⁴³Sc in the f7/2–p3/2–p1/2–f5/2 shell model with a surface delta force, spin 1/2

⁴³Sc is modelled as one proton and two neutrons outside an inert ⁴⁰Ca core, in the finite basis of the orbits 0f7/2, 1p3/2, 1p1/2 and 0f5/2 at ε = 0, 2.1, 4 and 6.5 MeV. They interact only through the surface delta force −4πA δ(Ω₁₂), with all radial integrals set to 1 and A = 0.25 MeV for pairs of isospin 0 and 0.4 MeV for isospin 1. Bound E, the lowest of the 42 levels with spin I = 1/2.

Bounds are rounded outwards (lower ones down, upper ones up). Gaps come from the printed numbers, and each set of other percentages is rounded to sum to 100%, counting any unlisted rest.

Some diagonal elements of the interaction V, in MeV:
f7/2–f7/2, J = 0…7: −1.60, −0.52, −0.38, −0.25, −0.19, −0.23, −0.09, −0.41
f7/2–p3/2, J = 2…5: −0.34, −0.38, −0.03, −0.67 (T = 0) and −0.82, 0, −0.25, 0 (T = 1)
p3/2–p3/2, J = 0…3: −0.80, −0.30, −0.16, −0.30
Between J = 0 pairs in f7/2, p3/2, p1/2, f5/2, V ≈ [−1.60, −1.13, −0.80, −1.39; −1.13, −0.80, −0.57, −0.98; −0.80, −0.57, −0.40, −0.69; −1.39, −0.98, −0.69, −1.20].

Average over all determinants of protons (f7/2)¹, neutrons (f7/2)². Pair counts times means of the unrounded V, isospin 0 then 1, are (9/8)·(−0.333) + 1.875·(−0.229) for f7/2–f7/2. With Σε = 0, this centroid, taken without regard to spin, is −0.80.

H is the sum over 3 pairs of V + (ε₁ + ε₂)/2, whose lowest eigenvalues, with their (J, T), are at least −2.528 (0, 1), −1.127 (2, 1), −0.938 (1, 0) and −0.579 (3, 0). So E ≥ 3·(−2.528) ≥ −7.59.

Minimizing ⟨H⟩ over two-body density matrices that obey necessary conditions gives a lower bound. Coupled to good angular momentum, the matrix has 195 entries, with ⟨I²⟩ = 3/4 and ⟨T²⟩ ≥ 3/4. D, Q and G require ⟨O†O⟩ ≥ 0 for O = aa, a†a† and a†a, and T1 and T2 require ⟨O†O + OO†⟩ ≥ 0 for a†a†a† and a†a†a, in blocks labelled by the rank and isospin of O. Where a row's optimum clearly violates a block not yet imposed, one is named.
conditions | blocks, largest size | E ≥ | gap | violated eigenvalue | time
D | 14, 8 | −5.98 | 110% | G(7, 0): −0.061 | 70 ms
DQ | 28, 8 | −5.98 | 110% | G(7, 0): −0.061 | 0.1 s
DG | 30, 13 | −4.46 | 72% | T2(7/2, 1/2): −0.0070 | 0.2 s
DQG | 44, 13 | −4.46 | 72% | T2(7/2, 1/2): −0.0070 | 0.3 s
+T1 | 63, 61 | −4.46 | 72% | T2(7/2, 1/2): −0.0070 | 2 s
+T2 | 84, 183 | −4.30 | 68% | – | 34 s
From above, diagonalization (472 states, 90 ms) gives −1.60. So −4.30 ≤ E ≤ −1.60 MeV, with the lower bound from the +T2 row, whose own certificate isn't printed. Gaps to that upper bound are shares of 4.00 MeV, the depth of V's lowest eigenvalue.

In the trial state, the DQG certificate's squares make up its gap of 2.86 MeV (G 94%, D 6%). Of its 16 G blocks, these matter most. Listed, from unrounded values, are the lowest eigenvalue at the DQ optimum, the MeV lost if the block is dropped, its squares' value in the trial state, and the main transitions in its leading square.
block | eigenvalue | loss | value | transitions
(1, 0) | −0.04 | 0.045 | 0.22 | 46% f5/2→f5/2, 32% f5/2→f7/2, 9% f7/2→f7/2
(7, 0) | −0.06 | 0.034 | 0.50 | 100% f7/2→f7/2
(3, 0) | −0.05 | 0.022 | 0.60 | 36% f5/2→f7/2, 18% f5/2→f5/2, 18% p1/2→f7/2
(5, 0) | −0.06 | 0.018 | 0.58 | 73% f5/2→f7/2, 18% p3/2→f7/2
(2, 0) | −0.05 | 0.014 | 0.28 | 53% p3/2→f7/2, 21% f5/2→f7/2, 14% f7/2→p3/2
(4, 0) | −0.05 | 0.0096 | 0.37 | 44% f5/2→f7/2, 40% p1/2→f7/2, 5% p3/2→f7/2
(6, 0) | −0.01 | 0.0076 | 0.12 | 96% f5/2→f7/2

The orbits' occupations (uncertified), and the number of pairs in the fullest J = 0 isotriplet:
optimum | f7/2 | p3/2 | p1/2 | f5/2 | pairs
DQ | 2.48 | 0.33 | 0.08 | 0.11 | 2.25
DQG | 2.59 | 0.29 | 0.06 | 0.06 | 1.57
+T1 | 2.59 | 0.29 | 0.06 | 0.06 | 1.57
+T2 | 2.61 | 0.28 | 0.05 | 0.06 | 1.48
diagonalization | 2.40 | 0.40 | 0.15 | 0.05 | 0.11

The lowest level of each of these spins, with the same H, has these two lower bounds and upper bound:
I | DQG | +T2 | E ≤
1/2 | −4.46 | −4.30 | −1.60
3/2 | −4.46 | −4.26 | −2.36
5/2 | −4.41 | −4.16 | −1.47
7/2 | −4.33 | −3.99 | −3.24
9/2 | −4.18 | −3.74 | −1.39
11/2 | −3.80 | −3.38 | −1.72
13/2 | −3.28 | −2.95 | −0.88
These figures can't order I = 1/2, 3/2, 5/2, 9/2 or 11/2 against I = 7/2. Above the I = 7/2 level, I = 13/2 lies at 0.29 to 3.11 MeV.